Entropy of a four-state model with exclusions on the square lattice

Each site of the infinite square lattice is in one of the states a, b, c, d. Nearest neighbours may not form the pairs bd, cd or dd, in either order. All allowed configurations have weight 1. Bound κ = lim Z^(1/N), where Z sums these weights on a rectangle of N sites with free boundaries. The entropy per site is ln κ.

Bounds are rounded outwards (lower ones down, upper ones up), and the gaps between them come from the printed numbers.

Let λₙ and μₙ be the growth factors of Z per row on an open strip and on a cylinder, with rows of n sites. Building Z column by column instead uses a matrix S that is symmetric, because the weights are mirror symmetric. Rayleigh's principle for S, with half of a strip as trial vector, gives κ^(n−m) ≥ λₙ/λₘ for odd m < n, and tr Sⁿ gives κⁿ ≤ μₙ for even n (Calkin–Wilf).

Each growth factor is the top eigenvalue of a transfer matrix T. Rows equivalent under spatial symmetry or exchanging b with c form one class, as do those joined by a slash, which continue alike. Entry (i, j) sums the weights of all rows of class j that can follow one of class i. Rows that are forbidden, or that nothing can follow, are left out.

Strip of 1, on a, b, d: T = [1 2 1; 1 2 0; 1 0 0] has the characteristic factor x³ − 3x² − x + 2, so λ₁ ≈ 3.1149.
Strip of 2, on aa, ab, ad, bb/bc: T = [1 4 2 4; 1 4 1 4; 1 2 1 0; 1 4 0 4] has the characteristic factor x³ − 10x² + 5x + 18, so λ₂ ≈ 9.2490. Closing it changes nothing, so μ₂ = λ₂.
Strip of 3, on aaa, aab, aad, aba, abb/abc, ada, bab/bac, bad, bbb/bbc/bcb, dad: T = [1 4 2 2 8 1 4 4 8 1; 1 4 1 2 8 1 4 2 8 0; 1 2 1 2 4 1 0 0 0 0; 1 4 2 2 8 0 4 4 8 1; 1 4 1 2 8 0 4 2 8 0; 1 4 2 0 0 0 4 4 0 1; 1 4 0 2 8 1 4 0 8 0; 1 2 0 2 4 1 0 0 0 0; 1 4 0 2 8 0 4 0 8 0; 1 0 0 2 0 1 0 0 0 0] maps (50, 48, 17, 49, 47, 19, 46, 16, 46, 6) to (1391, 1336, 468, 1372, 1317, 530, 1287, 451, 1268, 167), so 468/17 ≤ λ₃ ≤ 451/16. Numerically, λ₃ ≈ 27.851.
Cylinder of 3, on aaa, aab, aad, abb/abc, bbb/bbc: T = [1 6 3 12 8; 1 6 2 12 8; 1 4 2 4 0; 1 6 1 12 8; 1 6 0 12 8] has the characteristic factor x³ − 29x² + 39x + 162, so μ₃ ≈ 27.358.
Strip of 4, on aaaa, aaab, aaad, aaba, aabb/aabc, aada, abab/abac, abad, abba/abca, abbb/abbc/abcb/abcc, adab, adad, baab/baac, baad, babb/babc/bacb/bacc, bbad/bcad, bbbb/bbbc/bbcb/bbcc/bcbc/bccb, daad: T = [1 4 2 4 8 2 8 4 4 16 4 2 4 4 16 8 16 1; 1 4 1 4 8 2 8 2 4 16 4 1 4 2 16 4 16 0; 1 2 1 4 4 2 4 2 4 8 2 1 0 0 0 0 0 0; 1 4 2 4 8 1 8 4 4 16 2 1 4 4 16 8 16 1; 1 4 1 4 8 1 8 2 4 16 2 0 4 2 16 4 16 0; 1 4 2 2 4 1 4 2 0 0 2 1 4 4 8 4 0 1; 1 4 1 4 8 1 8 2 4 16 2 1 4 2 16 4 16 0; 1 2 1 4 4 1 4 2 4 8 2 1 0 0 0 0 0 0; 1 4 2 4 8 0 8 4 4 16 0 0 4 4 16 8 16 1; 1 4 1 4 8 0 8 2 4 16 0 0 4 2 16 4 16 0; 1 4 1 2 4 1 4 2 0 0 2 1 4 2 8 4 0 0; 1 2 1 2 0 1 4 2 0 0 2 1 0 0 0 0 0 0; 1 4 0 4 8 2 8 0 4 16 4 0 4 0 16 0 16 0; 1 2 0 4 4 2 4 0 4 8 2 0 0 0 0 0 0 0; 1 4 0 4 8 1 8 0 4 16 2 0 4 0 16 0 16 0; 1 2 0 4 4 1 4 0 4 8 2 0 0 0 0 0 0 0; 1 4 0 4 8 0 8 0 4 16 0 0 4 0 16 0 16 0; 1 0 0 4 0 2 0 0 4 0 0 0 0 0 0 0 0 0] maps (53, 51, 18, 52, 50, 19, 50, 18, 51, 50, 19, 7, 49, 17, 48, 17, 48, 6) to (4447, 4278, 1504, 4383, 4214, 1619, 4221, 1485, 4319, 4157, 1561, 577, 4115, 1443, 4058, 1424, 4001, 503), so 1561/19 ≤ λ₄ ≤ 1619/19. Numerically, λ₄ ≈ 83.910.
Cylinder of 4, on aaaa, aaab, aaad, aabb/aabc, abab/abac, abad, abbb/abbc/abcb, adad, bbbb/bbbc/bbcc/bcbc: T = [1 8 4 16 8 8 32 2 16; 1 8 3 16 8 6 32 1 16; 1 6 3 8 4 4 8 1 0; 1 8 2 16 8 4 32 0 16; 1 8 2 16 8 4 32 1 16; 1 6 2 8 4 4 8 1 0; 1 8 1 16 8 2 32 0 16; 1 4 2 0 4 4 0 1 0; 1 8 0 16 8 0 32 0 16] maps (38, 37, 13, 37, 37, 13, 36, 5, 36) to (3116, 3072, 1088, 3028, 3033, 1075, 2989, 417, 2950), so 3028/37 ≤ μ₄ ≤ 1088/13. Numerically, μ₄ ≈ 82.470.

Each eigenvalue lies between a Rayleigh quotient and the largest ratio (Tv)ᵢ/vᵢ of a positive vector (Collatz–Wielandt), and what follows uses those enclosures unrounded, or the exact values. The table takes the best m, and gives the least gap so far in ln κ over the entropy, Δ ≈ 1.10 per site. The time at n = 5 includes finding μ₅.
n | m | κ ≥ | κ ≤ | gap/Δ | time
2 | 1 | 2.9692 | 3.0413 | 2.2% | <0.01 s
3 | 1 | 2.9901 | – | 1.5% | <0.01 s
4 | 3 | 3.01285 | 3.01352 | 0.020% | <0.01 s
5 | 3 | 3.01307 | – | 0.014% | 0.02 s
6 | 5 | 3.0133440 | 3.0133529 | 0.00027% | 0.07 s
7 | 5 | 3.0133473 | – | 0.00017% | 0.06 s
8 | 7 | 3.013351279 | 3.013351413 | 4.0×10⁻⁶% | 3 s
9 | 7 | 3.013351330 | – | 2.5×10⁻⁶% | 2 s

Parity matters here: μ₃^(1/3) = 3.01320 is below κ. The trial vector may also weight the states a, b, c, d along each side of the strip: (3, 3, 3, 1) lifts √(λ₃/λ₁) from 2.990168 to 3.013256, and (3, 5, 1, 1) lifts √(λ₅/λ₃) from 3.0130762 to 3.0133499.

Altogether 3.013351330 ≤ κ ≤ 3.013351413, so 1.103052858 ≤ ln κ ≤ 1.103052886. With activities exp(∓0.0005) for state a, μ₈ gives κ ≤ 3.012833330 and κ ≤ 3.013869768. By convexity, with κ ≥ 3.013351330, its share ρ of the sites obeys 0.34383 ≤ ρ ≤ 0.34407.